The ground-state spin of spins 1/2 on a ring of 15 with second-neighbour bonds

All 15 sites have spin s = 1/2. H = Σ J Sᵢ·Sⱼ over 30 bonds:
J = 2 on 1–3, 1–14, 2–4, 2–15, 3–5, 4–6, 5–7, 6–8, 7–9, 8–10, 9–11, 10–12, 11–13, 12–14, 13–15
J = 1 on 1–2, 1–15, 2–3, 3–4, 4–5, 5–6, 6–7, 7–8, 8–9, 9–10, 10–11, 11–12, 12–13, 13–14, 14–15
Without diagonalizing, which total spin from 1/2 to 15/2 has the least energy E(S)? M is the total Sᶻ.

Bounds are rounded outwards (lower ones down, upper ones up). Differences and the percentage come from the printed bounds.

Lieb–Mattis fails on the loop 1–2–3–1, with its 3 antiferromagnetic bonds. A best collinear state turns 2, 3, 6, 7, 10, 11, 14 down and frustrates 1–15, 2–3, 4–5, 6–7, 8–9, 10–11, 12–13, 13–15, for an energy −11.25 + 2×2.25 = −6.75 and |M| = 1/2. A matrix-product state certifies E(1/2) ≤ −13.429. Any sector with a lower bound above that is out.

Split H − 5.25M into solvable pieces and their symmetry images, whose minima add up to a lower bound. S(A) sums the spins on the sites A, and a ⊗ b → c gives the sizes of two spins and of their sum. M′ is a piece's own M:
  1.5 S₁·S₃ − 1.5M′ is least at 1/2 ⊗ 1/2 → 0: 1.5×(−0.75) − 1.5×0 = −1.125 [15 images]
  0.25 S(1,2,3)² − 0.75M′ is least at spin 1/2: 0.25×0.75 − 0.75×(1/2) = −0.1875 [15 images]
Bonds in several pieces get their full J: 2×0.5 = 1 on 1–2; 1.5 + 0.5 = 2 on 1–3 (and bonds equivalent by symmetry). The pieces' fields total 2×1.5 + 3×0.75 = 5.25 on every site. Subtract the squares' s(s+1) terms, 8.4375. The sum is −15×1.125 − 15×0.1875 − 8.4375 = −28.125, so at M = S, E(S) ≥ −28.125 + 5.25S. That reaches −13.429 at S ≈ 2.80, and excludes S ≥ 7/2.

A moment bound minimizes ⟨H⟩ requiring only ⟨O†O⟩ ≥ 0 for spin polynomials O of a given degree (at degree 3, scalars and vectors on connected sites), and that S² acts as S(S+1) in the moments used. Optimality adds two facts about a sector's lowest state: ⟨[H, Sᵢ·Sⱼ×Sₖ]⟩ = 0, and ⟨[O, [H, O]]⟩ ≥ 0 for O = Σ c Sᵢ·Sⱼ. Certified bounds on E(S) (costs are for S = 1/2), with a dash where one wasn't run:
S | multiplets | degree 1 (7 moments, <0.1 s) ≥ | degree 2 (175, 0.2 s) ≥ | + optimality (175, 0.4 s) ≥ | + degree 3 (711, 2 s) ≥ | trial ≤
1/2 | 1430 | −22.932 | −13.767 | −13.700 | −13.538 | −13.429
3/2 | 2002 | −21.920 | −12.847 | −12.696 | −12.470 | −12.104
5/2 | 1638 | −20.233 | −10.909 | – | – | –
The spins not listed are already excluded.

Degree 1 removes none; degree 2 removes S = 3/2 and 5/2. E(1/2) is enclosed to 0.109 (0.81% of 13.429). So the ground state has S = 1/2, as the collinear state suggests. The lowest level of another spin lies between −12.47 + 13.429 = 0.959 and −12.104 + 13.538 = 1.434 higher. In H − hM, no higher spin crosses before h = 0.959.

Uncertified, symmetrized ⟨Sᵢ·Sⱼ⟩ at S = 1/2 in the last relaxation (trial state in brackets), for one bond of each symmetry class: −0.04 (−0.04) on 1–2, −0.43 (−0.43) on 1–3.